Sum-rule bounds on the polarizability of H₂AlCl

H₂AlCl is planar (yz), with Al–Cl in that order along the twofold axis z. It has Al–H = 1.58 Å, Al–Cl = 2.11 Å and ∠HAlCl = 118°. Ĥ is the Coulomb Hamiltonian of 8 electrons (24 more are frozen) in 8 orbitals: 9a₁² 3b₂² 3b₁² 4b₂² of Hartree–Fock (RHF) in aug-cc-pVDZ, and the 4 virtual combinations spanning their coupled response to an electric field along y. Its rounded integrals define a finite-basis problem, not the continuum one. Energies are in Eh, with totals counted from E(RHF) = −702.646 Eh. The Fock levels are 9a₁ −0.490 (49% on Cl), 3b₂ −0.485 (61% on Cl), 3b₁ −0.469 (96% on Cl), 4b₂ −0.431 (50% on H), v₁ 0.152, v₂ 0.246, v₃ 0.261 and v₄ 0.324. Percentages are uncertified weights of orbitals on sets of like atoms and, below, of vectors in excitations i → a of the RHF determinant (only the largest are listed).

ψ is the lowest of 480 ¹A₁ states (in C₂v). An excited state n, at ω above it, has strength s = |⟨n|Y|ψ⟩|², where Y sums the electrons' coordinates. Bound α_yy = 2Σs/ω in atomic units, from the sums m_k = Σsωᵏ, which are expectation values in ψ, and a sharp floor under ω. Bounds are rounded outwards. Widths are taken from the printed bounds; other table entries, intermediate steps and diagnostics use unrounded values.

Y takes ψ into 444 excited ¹B₂ states, as 23% 3b₂ → v₁, 20% 4b₂ → v₁ and 17% 4b₂ → v₂. The lowest (88% 4b₂ → v₁) has ω ≥ Δ = 0.366. Both ψ and Δ come from an untimed diagonalization, and are then verified. The sums are m₀ = 8.34229, m₁ = 4.01232, m₂ = 2.00025 and m₃ = 1.03428. Putting every ω at Δ gives Unsöld's α_yy ≤ 2m₀/Δ = 16.685/0.366 ≈ 45.6. The mean is a₁ = m₁/m₀ = 0.48096, so by convexity α_yy ≥ 16.685/0.48096 ≈ 34.6. With the variance b₁² = m₂/m₀ − a₁² ≈ 0.00845, the worst case is a 2×2 matrix with elements a₁, b₁ and a* that has one level at Δ. That needs a* = 0.366 + 0.00845/(0.48096 − 0.366) ≈ 0.4395, so α_yy ≤ 16.685/(0.48096 − 0.00845/0.4395) ≈ 36.2. From m₃ the true element is a₂ ≈ 0.5440, and 16.685/(0.48096 − 0.00845/0.5440) ≈ 35.84 is a lower bound again. In general the sums through m_2k fix k Lanczos steps, and α_yy = 2m₀/(a₁ − b₁²/(a₂ − b₂²/…)). As the derivatives of 1/ω alternate in sign, this is too low when cut off after a_k (Gauss), and too high when closed by the a* that puts a pole at Δ (Radau):
k | a_k | b_k | a* | α_yy ≥ | ≤ | width/middle
1 | 0.4810 | 0.09192 | 0.4395 | 34.6 | 36.2 | 4.5%
2 | 0.5440 | 0.2410 | 0.9219 | 35.84 | 36.01 | 0.47%
3 | 1.390 | 0.4282 | 0.7575 | 35.947 | 35.971 | 0.067%
4 | 1.294 | 0.5051 | 0.8412 | 35.9599 | 35.9644 | 0.013%

The 4 steps take 2 ms. At k = 2, Gauss puts the rounded strengths 5.524 at 0.415 and 2.819 at 0.610, and Radau 2.919 at 0.366, 5.379 at 0.539 and 0.044 at 1.042. The uncertified spectrum's main lines are 2.22 at 0.366 (88% 4b₂ → v₁), 2.34 at 0.442 (43% 3b₂ → v₁) and 3.43 at 0.575 (60% 3b₁ → v₄). Radau's pole at Δ gives 44% of its bound, and the real level 34% of α_yy. The upper side has 26% of the unrounded slack. The oscillator strengths sum to 2m₁ = 8.02, against 8 active electrons.

For comparison, coupled Hartree–Fock with all electrons and all of aug-cc-pVDZ gives α_yy = 38.5 (uncertified). At a frequency ν < 0.366, 2/ω becomes 1/(ω − ν) + 1/(ω + ν). At k = 4, the ν² coefficient of α_yy lies in [185.00, 185.50], and α_yy(ν) in:
ν | k = 1 | k = 2 | k = 4
0.11 | [36.6, 38.7] | [38.16, 38.46] | [38.367, 38.381]
0.22 | [43.8, 49.7] | [47.6, 49.1] | [48.50, 48.64]
0.33 | [65.5, 123.5] | [85.2, 117.4] | [99.5, 109.4]

Changing Al–Cl from 2.11 Å, with new orbitals:
Al–Cl | Δ | m₀ | a₁ | b₁ | α_yy at k = 1 | at k = 4
1.80 Å | 0.352 | 8.201 | 0.4855 | 0.103 | [33.7, 35.6] | [35.4011, 35.4076]
2.50 Å | 0.375 | 8.464 | 0.4716 | 0.0855 | [35.8, 37.2] | [36.9927, 36.9961]
2.80 Å | 0.364 | 8.494 | 0.4570 | 0.0841 | [37.1, 38.6] | [38.2806, 38.2855]
3.40 Å | 0.288 | 8.464 | 0.4310 | 0.0966 | [39.2, 41.9] | [40.971, 40.989]

So α_yy rises at each step from 1.80 Å to 3.40 Å.